Weighted clusters for the spin-1/2 ring-exchange model on the stacked anisotropic triangular lattice, J = (1, 0.8, 0.5), K = 1

Spins 1/2 sit on the infinite stacked anisotropic triangular lattice (identical layers directly above each other). Its 3D cell has one site (A), and A(0,1,0) is A shifted by (0,1,0) cells. Each cell's four bonds form three symmetry classes:
class 1, J₁ = 1: A–A(0,1,0), A–A(1,−1,0) (in a layer, making sheets)
class 2, J₂ = 0.8: A–A(1,0,0) (in a layer, making chains)
class 3, J₃ = 0.5: A–A(0,0,1) (between layers, making chains)
H = Σ J Sᵢ·Sⱼ + K Σ R counts each bond once, with K = 1 and ħ = 1. Each cell has a term R on the ring A–A(0,0,1)–A(1,0,1)–A(1,0,0). It is the cyclic permutation of the four spins plus its inverse. Bound the ground-state energy per site, e.

Bounds are rounded outwards (lower ones down, upper ones up). Unless stated otherwise, gaps and percentages come from the printed numbers.

Let c₁, c₂, c₃ be the means of ⟨S·S⟩ over each class and r that of ⟨R⟩ over the rings. Then e = 2c₁ + 0.8 c₂ + 0.5 c₃ + r. One bond has S·S = −3/4, 1/4 at total spin 0, 1, with levels −0.75, 0.25 in class 1; −0.6, 0.2 in class 2; −0.375, 0.125 in class 3. R lies between −2 and 2. Term by term, e ≥ −2 × 0.75 − 0.6 − 0.375 − 2 = −4.4750.

Any state bounds e from above. These repeat a unit along the given cell vectors, perhaps with commuting or disjoint gates on top, so that interval arithmetic can evaluate them on the infinite lattice.
optimized unit | repeated by | e ≤
four unentangled spins | (1,−1,1) (1,−1,−1) (0,2,0) | −0.7653
one 16-site cluster | (3,−2,0) (1,2,0) (0,0,2) | −1.0315
one 16-site cluster joined by four 4-site gates | (3,−2,0) (1,2,0) (0,0,2) | −1.1726

For Anderson's cluster bound, spread one cell's total couplings, 2 for c₁, 0.8 for c₂, 0.5 for c₃ and 1 for r, over the matching terms in a cluster, to make an operator W. Averaged over its symmetry copies, ⟨W⟩ = e in the ground state, so e ≥ λ for its lowest eigenvalue λ. The weights can be tuned, and other terms added with weights that cancel over equivalent places, since neither changes that average. These are six of 44 clusters tried with tuned weights, each the best trade-off of bound and simplicity in its size range, except IV, picked as a weaker contrast:
I, a triangle with four of its 15 neighbours: A, A(1,0,0), A(0,1,0), A(0,0,1), A(0,0,−1), A(1,0,1), A(1,0,−1)
II, a triangle with six of its 15 neighbours: A, A(1,0,0), A(0,1,0), A(1,1,0), A(−1,1,0), A(0,0,1), A(0,0,−1), A(1,0,1), A(1,0,−1)
III, a triangle with eight of its 15 neighbours: A, A(1,0,0), A(0,1,0), A(1,1,0), A(−1,1,0), A(−1,0,0), A(2,0,0), A(0,0,1), A(0,0,−1), A(1,0,1), A(1,0,−1)
IV, a class-2 bond with ten of its twelve neighbours: A, A(1,0,0), A(0,1,0), A(1,−1,0), A(0,−1,0), A(1,1,0), A(−1,1,0), A(2,−1,0), A(0,0,1), A(0,0,−1), A(1,0,1), A(1,0,−1)
V, A with its eight neighbours and four further sites: A, A(1,0,0), A(−1,0,0), A(0,0,1), A(0,0,−1), A(0,1,0), A(0,−1,0), A(1,−1,0), A(−1,1,0), A(1,0,1), A(1,0,−1), A(−1,0,1), A(−1,0,−1)
VI, A with its eight neighbours and six further sites: A, A(1,0,0), A(−1,0,0), A(0,0,1), A(0,0,−1), A(2,0,0), A(−2,0,0), A(0,1,0), A(0,−1,0), A(1,−1,0), A(−1,1,0), A(1,0,1), A(1,0,−1), A(−1,0,1), A(−1,0,−1)

The table has certified lower bounds on e, with the number of free weights in brackets. The gap is from a row's best bound to the best trial state's energy, relative to 1.4226, that state's depth below the infinite-temperature energy 0.25.
cluster | sites | bonds by class | equal weights | tuned weights | added pair terms | added four-site terms | gap | seconds
I | 7 | 2+3+4 | −2.6455 | −2.4079 (1) | none free | none free | 87% | <0.1
II | 9 | 4+5+4 | −2.3681 | −2.3070 (3) | −2.2860 (4) | −2.2846 (7) | 78% | 0.2
III | 11 | 6+7+4 | −2.6717 | −2.2194 (5) | −2.1717 (9) | −2.0841 (49) | 64% | 2
IV | 12 | 8+7+4 | −2.3733 | −2.2600 (3) | −2.2508 (5) | −2.2482 (19) | 76% | 2
V | 13 | 8+8+6 | −1.9881 | −1.7509 (4) | −1.7327 (8) | −1.6623 (46) | 34% | 4
VI | 15 | 8+10+6 | −1.9906 | −1.7435 (5) | −1.7155 (13) | not run | 38% | 8
On V, tuned weights close 29% of the gap from −1.9881, added pair terms 2.2% and added four-site terms 8.6%. The 11 sites of III beat the 12 of IV by 0.1641.

Number the sites of V from 1 to 13. Each row's terms share its weight evenly.
for | terms | equal weight | mean in a ground state of that W | tuned weight
c₁ | 1–6, 1–7, 1–8, 1–9 | 1 | −0.286 | 1.541
c₁ | 2–6, 2–8, 3–7, 3–9 | 1 | −0.346 | 0.459
c₂ | 1–2, 1–3 | 0.2 | 0.101 | 0.774
c₂ | 4–10, 4–12, 5–11, 5–13 | 0.4 | −0.396 | −0.129
c₂ | 6–9, 7–8 | 0.2 | 0.210 | 0.155
c₃ | 1–4, 1–5 | 1/6 | −0.052 | 0.558
c₃ | 2–10, 2–11, 3–12, 3–13 | 1/3 | −0.249 | −0.058
r | 1–4–10–2, 3–12–4–1, 5–1–2–11, 13–3–1–5 | 1 | −1.167 | 1
Equal weights let c₂ be −0.396 on 4–10 but 0.210 on the equivalent 6–9. Tuning gives these two terms the weights −0.032 and 0.078, and both means become −0.138 in a mixture of the tuned W's lowest states. For total Sᶻ = 1/2, 3/2, 5/2, 7/2, 9/2, W's lowest levels are −1.7509, −1.7508, −1.7508, −1.6731, −1.5650, and no other sector goes below the least of them. With these rounded weights, interval Cholesky factorization proves W ≥ −1.7510, so e ≥ −1.7510. The table's −1.7509 comes from a separate certificate, with the weights tuned to seven decimals.

That optimum still tells apart operators that the lattice makes equivalent. Added terms equalize the sets (a), (b) and (c) in turn, each the best of up to four tried, using three of the four further free weights.
set | added terms | mean just before its turn | weight
(a) | S·S on 4–5 | −0.087 | −0.105
(a) | S·S on 10–11, 12–13 | 0.041 | 0.105
(b) | S·S on 4–6, 4–7, 4–8, 4–9, 5–6, 5–7, 5–8, 5–9 | −0.003 | −0.116
(b) | S·S on 6–10, 6–11, 7–12, 7–13, 8–10, 8–11, 9–12, 9–13 | 0.066 | 0.116
(c) | S·S on 2–3 | −0.096 | −0.07
(c) | S·S on 10–12, 11–13 | −0.051 | 0.07
The eight earlier weights are now 1.717, 0.283, 0.71, −0.091, 0.181, 0.506, −0.006, 1. With this rounding, W ≥ −1.7335, so e ≥ −1.7335, a gain of 0.0175. With unrounded weights, the three steps bring 48%, 42% and 10% of the gain. The table's −1.7327 comes from a separate certificate, with all eight free weights tuned to seven decimals.

The best lower bound is the table's entry for V with added four-site terms, whose certificate isn't printed. So −1.6623 ≤ e ≤ −1.1726, which is 0.4073 to 0.8970 below the unentangled state's −0.7653. Diagonalizing 16 sites with periods (2,−2,−1) (1,2,−1) (1,0,2) gives an uncertified −1.5297.
uncertified mean | optimum of cluster V | best trial state | difference × coefficient in e
c₁ | −0.1219 | −0.0957 | 0.0524
c₂ | −0.1476 | −0.0647 | 0.0663
c₃ | −0.1457 | −0.0817 | 0.0320
r | −1.2276 | −0.8886 | 0.3390
The last column adds up to 0.4897, which is cluster V's gap.

Retuning cluster V, without added terms, at other values of K gives these bounds, beside its uncertified means:
K | e ≥ | c₁ | c₂ | c₃ | r
0.25 | −0.8389 | −0.21 | −0.12 | −0.17 | −0.97
0.5 | −1.1126 | −0.17 | −0.14 | −0.16 | −1.18
0.75 | −1.4195 | −0.14 | −0.14 | −0.15 | −1.28
1.25 | −2.0922 | −0.09 | −0.14 | −0.14 | −1.38
1.5 | −2.4388 | −0.08 | −0.14 | −0.14 | −1.39
2 | −3.1405 | −0.07 | −0.15 | −0.14 | −1.41
Used as a trial state at another K, the original ground state has energy e + (r)(K − 1), which can't be below that row's bound. Since e ≤ −1.1726, K = 2 gives r ≥ (−3.1405 + 1.1726)/1 ≥ −1.968 and K = 0.25 gives r ≤ (−0.8389 + 1.1726)/(−0.75) ≤ −0.444.